Building Bazley's bound for ¹Σ⁺, ³Σ⁺ and ³Π in LiHe₂⁵⁺ (line, R = 0.6 bohr)

Two electrons move in the continuum around fixed nuclei: Li, He(1) and He(2) lie on a line in that order, with spacing R, where R = 0.6. In atomic units Ĥ = h₁ + h₂ + 1/r₁₂, with h = −∇²/2 − 3/r_Li − 2/r_He(1) − 2/r_He(2). Energies omit the nuclear repulsion, 4/0.6 + 6/0.6 + 6/1.2 ≈ 21.667. The point group is C∞v, of whose rotations about the z axis only multiples of 45° are used to sort the states. In each of the sectors ¹Σ⁺ (totally symmetric), ³Σ⁺ and ³Π (transforming like x), the levels are E₀ ≤ E₁ ≤ …, with each multiplet counted once. Which configurations carry the lower bound on E₀?

Bounds are rounded outwards (lower ones down, upper ones up). Gaps and percentages come from the printed numbers.

The states of h below −1.17 are counted by the eigenvalues above 1 of its Birman–Schwinger kernel. Expanding that in 1950 Sturmians, with a bound on the rest, shows that eigenvalue number 31 is at most 0.969, so there are only 30: 10×σ + 6×π + 3×δ + φ. Gaussian orbitals |i⟩ approximate those, and 3×σ + 2×π more, marked °, allow for correlation. Bounds on their residuals prove h ≥ Σ eᵢ|i⟩⟨i| − 1.17(1 − P), where P projects on all 37. These are the main ones used below, with their radius about the centre of charge, their mean inverse distance from each kind of centre (which shows where they sit) and their e:

orbital | √⟨r²⟩ | ⟨1/r_Li⟩ | ⟨1/r_He(1)⟩ | ⟨1/r_He(2)⟩ | e
1σ | 0.579 | 2.55 | 2.41 | 1.28 | −10.245
2σ | 0.799 | 1.84 | 1.70 | 2.02 | −7.155
1π | 1.06 | 1.10 | 1.20 | 0.96 | −4.552
3σ | 1.31 | 1.05 | 1.38 | 1.10 | −4.042
4σ | 1.4 | 1.07 | 0.91 | 1.01 | −3.322
5σ | 1.9 | 0.75 | 0.71 | 0.75 | −2.806
2π | 1.6 | 0.78 | 0.77 | 0.80 | −2.777
3π | 2.3 | 0.57 | 0.61 | 0.53 | −2.243
6σ | 2.7 | 0.52 | 0.63 | 0.53 | −2.032
9σ | 3.5 | 0.42 | 0.40 | 0.41 | −1.543
6π | 4.0 | 0.35 | 0.37 | 0.33 | −1.326
10σ | 4.5 | 0.32 | 0.37 | 0.32 | −1.224
12σ° | 1.7 | 1.85 | 1.56 | 1.11 | −0.283
8π° | 1.9 | 1.22 | 1.45 | 0.92 | −0.165
13σ° | 1.9 | 1.16 | 2.72 | 1.23 | 0.130

Without repulsion a configuration has its bare energy, the sum of its e. A state with an electron outside P is only known to lie above −10.245 − 1.17 = −11.415, a ceiling on every bound from these orbitals. Bazley's projection restores part of the repulsion: by Cauchy–Schwarz, 1/r₁₂ is at least the operator that is (Q r₁₂ Q)⁻¹ on a set Q of configurations and 0 elsewhere, so that replacement lowers every level. A bound is set either by an eigenvalue of the matrix inside Q or by something left outside. Q starts from the lowest configuration. Each later step adds the lowest one outside if that holds the bound down, and otherwise the one that gains most at that step. The first few give a certificate: with their bare energies D on a diagonal and a rounded matrix M ≥ Q r₁₂ Q, completing squares in D + M⁻¹ − x leaves as many negative ones as there are eigenvalues below x. That is done with the exact M⁻¹ and shown rounded, without terms under 0.0005, and rounding M and x can leave it a little below the table's row for the same configurations. The conclusions use each table's last row, and not these short certificates.

¹Σ⁺ has 13·14/2 (σ⊗σ) + 8·9/2 (π⊗π) + 3·4/2 (δ⊗δ) + 1·2/2 (φ⊗φ) = 134 configurations. From above, 256 correlated Gaussians give −18.7290, which leaves 1.7610 to recover from bare (1σ)².

added to Q | its bare energy | bound set by | E₀ ≥ | recovered
(1σ)² | −10.245 − 10.245 = −20.490 | Q's matrix | −19.082 | 80.0%
1σ 3σ | −10.245 − 4.042 = −14.287 | Q's matrix | −19.035 | 82.6%
(2σ)² | −7.155 − 7.155 = −14.310 | Q's matrix | −19.001 | 84.6%
1σ 13σ° | −10.245 + 0.130 = −10.115 | Q's matrix | −18.989 | 85.2%
1σ 6σ | −10.245 − 2.032 = −12.277 | Q's matrix | −18.976 | 86.0%
1σ 10σ | −10.245 − 1.224 = −11.469 | Q's matrix | −18.963 | 86.7%
(1π)² | −4.552 − 4.552 = −9.104 | Q's matrix | −18.955 | 87.2%
all 134 |  | Q's matrix | −18.839 | 93.8%

For the first three, with x = −19.004:

rows of M | rows of M⁻¹, to four decimals | diagonal of D + M⁻¹ − x
0.711  −0.184  0.161 | 1.5010  0.1839  −0.2074 | 0.0150
−0.184  1.284  −0.193 | 0.1839  0.8248  0.1304 | 5.5418
0.161  −0.193  0.994 | −0.2074  0.1304  1.0649 | 5.7589

The quadratic form is about 5.759(v₃ − 0.036v₁ + 0.023v₂)² + 5.539(v₂ + 0.034v₁)² + 0.0011v₁². Outside Q nothing is below 1σ 2σ at −17.400, so E₀ ≥ −19.004, against the table's −19.001.

³Σ⁺ has 13·12/2 (σ⊗σ) + 8·7/2 (π⊗π) + 3·2/2 (δ⊗δ) = 109 configurations. From above, 256 correlated Gaussians give −16.3552, which leaves 1.0448 to recover from bare 1σ 2σ.

added to Q | its bare energy | bound set by | E₀ ≥ | recovered
1σ 2σ | −10.245 − 7.155 = −17.400 | Q's matrix | −16.478 | 88.2%
2σ 3σ | −7.155 − 4.042 = −11.197 | Q's matrix | −16.445 | 91.4%
1σ 5σ | −10.245 − 2.806 = −13.051 | Q's matrix | −16.439 | 92.0%
1σ 12σ° | −10.245 − 0.283 = −10.528 | Q's matrix | −16.433 | 92.6%
2σ 6σ | −7.155 − 2.032 = −9.187 | Q's matrix | −16.428 | 93.0%
2σ 13σ° | −7.155 + 0.130 = −7.025 | Q's matrix | −16.423 | 93.5%
1σ 9σ | −10.245 − 1.543 = −11.788 | Q's matrix | −16.418 | 94.0%
all 109 |  | Q's matrix | −16.378 | 97.8%

For the first three, with x = −16.441:

rows of M | rows of M⁻¹, to four decimals | diagonal of D + M⁻¹ − x
1.085  −0.252  0.142 | 0.9651  0.1527  −0.0610 | 0.0061
−0.252  1.531  −0.155 | 0.1527  0.6829  0.0453 | 5.9269
0.142  −0.155  1.860 | −0.0610  0.0453  0.5461 | 3.9361

The quadratic form is about 5.927(v₂ + 0.026v₁ + 0.008v₃)² + 3.936(v₃ − 0.016v₁)² + 0.0012v₁². Outside Q nothing is below 1σ 3σ at −14.287, so E₀ ≥ −16.441, against the table's −16.439.

³Π has 13·8 (σ⊗π) + 8·3 (π⊗δ) + 3·1 (δ⊗φ) = 131 configurations. From above, 256 correlated Gaussians give −13.8327, which leaves 0.9643 to recover from bare 1σ 1π.

added to Q | its bare energy | bound set by | E₀ ≥ | recovered
1σ 1π | −10.245 − 4.552 = −14.797 | Q's matrix | −13.948 | 88.0%
1σ 3π | −10.245 − 2.243 = −12.488 | Q's matrix | −13.929 | 90.0%
1π 3σ | −4.552 − 4.042 = −8.594 | Q's matrix | −13.920 | 90.9%
1σ 8π° | −10.245 − 0.165 = −10.410 | Q's matrix | −13.911 | 91.9%
1σ 6π | −10.245 − 1.326 = −11.571 | Q's matrix | −13.901 | 92.9%
2σ 2π | −7.155 − 2.777 = −9.932 | Q's matrix | −13.895 | 93.5%
1π 4σ | −4.552 − 3.322 = −7.874 | Q's matrix | −13.892 | 93.9%
all 131 |  | Q's matrix | −13.858 | 97.4%

For the first three, with x = −13.921:

rows of M | rows of M⁻¹, to four decimals | diagonal of D + M⁻¹ − x
1.178  −0.272  −0.151 | 0.8837  0.1059  0.0804 | 0.0077
−0.272  2.247  0.029 | 0.1059  0.4578  0.0017 | 1.8908
−0.151  0.029  1.622 | 0.0804  0.0017  0.6240 | 5.9510

The quadratic form is about 5.951(v₃ + 0.014v₁)² + 1.891(v₂ + 0.056v₁)² + 0.0006v₁². Outside Q nothing is below 1σ 2π at −13.022, so E₀ ≥ −13.921, against the table's −13.920.

Taking out of the full Q every configuration with an orbital of one symmetry lowers the bounds by:

orbitals | ¹Σ⁺ | ³Σ⁺ | ³Π
σ | 1.651 (to bare (1σ)²) | 1.022 (to bare 1σ 2σ) | 0.939 (to bare 1σ 1π)
π | 0.043 | 0.008 | 0.939 (to bare 1σ 1π)
δ | under 0.001 | under 0.001 | 0.005
φ | under 0.001 | unused | under 0.001

The full bounds took 30 s. In the vector that attains each (uncertified), the slack comes from the projected repulsion and from replacing h by e. Those two parts reach from the unrounded bound up to that vector's own true energy, and so need not add up to the gap to the Gaussians' upper bound. That gap is also given relative to the ionization energy (the ion's ground energy, from a separate trial function, less this level's upper bound: −10.241 + 18.729 = 8.488 for ¹Σ⁺, −10.241 + 16.355 = 6.114 for ³Σ⁺, −10.241 + 13.832 = 3.591 for ³Π).

sector | leading weights | true − projected repulsion | ⟨h₁ + h₂⟩ − bare | gap
¹Σ⁺ | (1σ)² 0.989, 1σ 2σ 0.0032, 1σ 3σ 0.0028 | 1.6956 − 1.5857 = 0.1099 | 0.0116 | 0.1100 (1.3%)
³Σ⁺ | 1σ 2σ 0.996, 2σ 3σ 0.0012, 1σ 3σ 0.00071 | 1.0165 − 1.0020 = 0.0145 | 0.0101 | 0.0228 (0.37%)
³Π | 1σ 1π 0.989, 1σ 3π 0.0064, 1σ 8π° 0.00090 | 0.9294 − 0.9093 = 0.0201 | 0.0082 | 0.0253 (0.70%)